The fifth electron miniband of a CdZnSe/ZnSe superlattice with ten layers in 24 nm

At zero in-plane momentum, an electron's envelope u(z) has H = −(d/dz) p (d/dz) + V, with p = (38.1/m) meV nm² for a relative mass m. These model layers repeat without end:

layer | material | d (nm) | V (meV) | m
1 | ZnSe | 2.5 | 250 | 0.16
2 | Cd0.3Zn0.7Se | 2.5 | 0 | 0.14
3 | ZnSe | 2 | 250 | 0.16
4 | Cd0.3Zn0.7Se | 3.5 | 0 | 0.14
5 | ZnSe | 2 | 250 | 0.16
6 | Cd0.3Zn0.7Se | 2.5 | 0 | 0.14
7 | ZnSe | 2 | 250 | 0.16
8 | Cd0.3Zn0.7Se | 3 | 0 | 0.14
9 | ZnSe | 1.5 | 250 | 0.16
10 | Cd0.3Zn0.7Se | 2.5 | 0 | 0.14

Enclose miniband 5 for all Bloch vectors, in meV.

All bounds are rounded outwards (lower ones down, upper ones up). Widths, gaps and percentages come from the printed bounds.

A free (Neumann) cut lets u jump, so it can only lower the levels. A hard (Dirichlet) one forces u = 0, and can only raise them. Neither leaves any dependence on the Bloch vector. Cutting all ten interfaces leaves boxes with levels V + p(jπ/d)², from j = 0 if free and j = 1 if hard. Here p ≈ 238.125, 272.143, 238.125, 272.143, 238.125, 272.143, 238.125, 272.143, 238.125, 272.143 and pπ²/d² ≈ 376.03, 429.75, 587.55, 219.26, 587.55, 429.75, 587.55, 298.44, 1044.5, 429.75. Rounded outwards, the free levels start 0, 0, 0, 0, 0, 219 and the hard ones 220, 299, 430, 430, 430, 627.

Cutting through the middles of layers 1, 3, 5, 7 and 9 leaves five wells.

between layers | lowest free levels ≥ | lowest hard levels ≤
1 and 3 | 91.5, 306.9 | 143.1, 554.2
3 and 5 | 63.8, 235.3 | 98.4, 390.7
5 and 7 | 87.9, 312.5 | 150.3, 591.3
7 and 9 | 69.9, 271.7 | 128.0, 509.2
9 and 1 | 86.1, 311.8 | 153.2, 595.8

Sorted, these put miniband 5 in [91.5, 153.2] and miniband 6 above 235.3, which proves a gap between them.

Each level is certified by a count. A layer's solution with end values u and w gives ⟨H − E⟩ = a(u² + w²) − 2buw, where q = √(|E − V|/p), a = pq cot qd and b = pq/sin qd (hyperbolic if E < V). Adding these forms gives an exact Schur complement, a cyclic matrix in which neighbouring interfaces couple by −b (the last by +b if u is antiperiodic). So the levels below E number Σ ⌊qd/π⌋, over layers with E > V, plus that matrix's negative pivots (Wittrick–Williams).

By Floquet theory the bottom of miniband 5 is the fifth periodic level. At E = 134.3, with p and q unrounded in the later columns:

layer | E − V | q | qd | a | b
1 | −115.7 | 0.6971 | 1.743 | 176.48 | 59.95
2 | 134.3 | 0.7025 | 1.756 | −35.86 | 194.51
3 | −115.7 | 0.6971 | 1.394 | 187.75 | 87.75
4 | 134.3 | 0.7025 | 2.459 | −235.02 | 302.96
5 | −115.7 | 0.6971 | 1.394 | 187.75 | 87.75
6 | 134.3 | 0.7025 | 1.756 | −35.86 | 194.51
7 | −115.7 | 0.6971 | 1.394 | 187.75 | 87.75
8 | 134.3 | 0.7025 | 2.107 | −113.73 | 222.45
9 | −115.7 | 0.6971 | 1.046 | 212.78 | 133.13
10 | 134.3 | 0.7025 | 1.756 | −35.86 | 194.51

From the interface before layer 1, the diagonal is 140.62, 140.62, 151.89, −47.27, −47.27, 151.89, 151.89, 74.02, 99.05, 176.92 and the corner entry −194.51. These rounded entries have pivots 141, 115, −177, −3.7, 24438, 152, −97.7, 153, −225, 1.2, of the same signs as the exact ones, so the count is 0 + 4 = 4 and the bottom is above 134.3.

The top of miniband 5 is the fifth antiperiodic level. At E = 138.2:

layer | E − V | q | qd | a | b
1 | −111.8 | 0.6852 | 1.713 | 174.13 | 60.82
2 | 138.2 | 0.7126 | 1.782 | −41.49 | 198.32
3 | −111.8 | 0.6852 | 1.370 | 185.67 | 88.61
4 | 138.2 | 0.7126 | 2.494 | −256.47 | 321.54
5 | −111.8 | 0.6852 | 1.370 | 185.67 | 88.61
6 | 138.2 | 0.7126 | 1.782 | −41.49 | 198.32
7 | −111.8 | 0.6852 | 1.370 | 185.67 | 88.61
8 | 138.2 | 0.7126 | 2.138 | −123.50 | 229.92
9 | −111.8 | 0.6852 | 1.028 | 211.07 | 133.90
10 | 138.2 | 0.7126 | 1.782 | −41.49 | 198.32

From the interface before layer 1, the diagonal is 132.64, 132.64, 144.18, −70.80, −70.80, 144.18, 144.18, 62.17, 87.57, 169.58 and the corner entry 198.32. These rounded entries have pivots 133, 105, −231, −36.9, 2735, 141, −134, 121, −350, −1.2, of the same signs as the exact ones, so the count is 0 + 5 = 5 and the top is below 138.2.

Bisecting on the same count gives the levels for each choice of cut:

cut at | bottom ≥ | top ≤ | excess over the last row's width | time
every interface | 0 | 430 | 1.1×10⁴% | –
every barrier | 91.5 | 153.2 | 1541% | 0.9 s
middle of layer 1 only | 128.8 | 140.1 | 201% | 0.1 s on average
middle of layer 2 only | 124 | 269 | 3756% | –
middle of layer 3 only | 133.75 | 141.22 | 99% | –
middle of layer 4 only | 123 | 274 | 3916% | –
middle of layer 5 only | 133.66 | 141.73 | 115% | –
middle of layer 6 only | 124 | 270 | 3783% | –
middle of layer 7 only | 129.83 | 138.20 | 123% | –
middle of layer 8 only | 129 | 273 | 3730% | –
middle of layer 9 only | 123.9 | 143.6 | 424% | –
middle of layer 10 only | 130 | 274 | 3730% | –
no cut | 134.38 | 138.14 | – | 0.1 s

The free cut in layer 9 loses about 10 at the bottom. Adding γu² just after it and subtracting γu² just before it changes nothing in the uncut crystal, but makes the bound 131.30 at γ = 440, 134.38 at γ = 880 and 132.56 at γ = 1800 meV nm. These γ are chosen from the uncut crystal's edge state, as about half, once and twice its p(du/dz)/u ≈ 884 there.

With no cut, the bottom is also at most 134.39 and the top at least 138.13, so the width lies in [3.74, 3.76]. Miniband 4 ends in [123.96, 123.97], so the gap below lies in [10.41, 10.43]. Miniband 6 starts in [273.93, 273.94], so the gap above lies in [135.79, 135.81].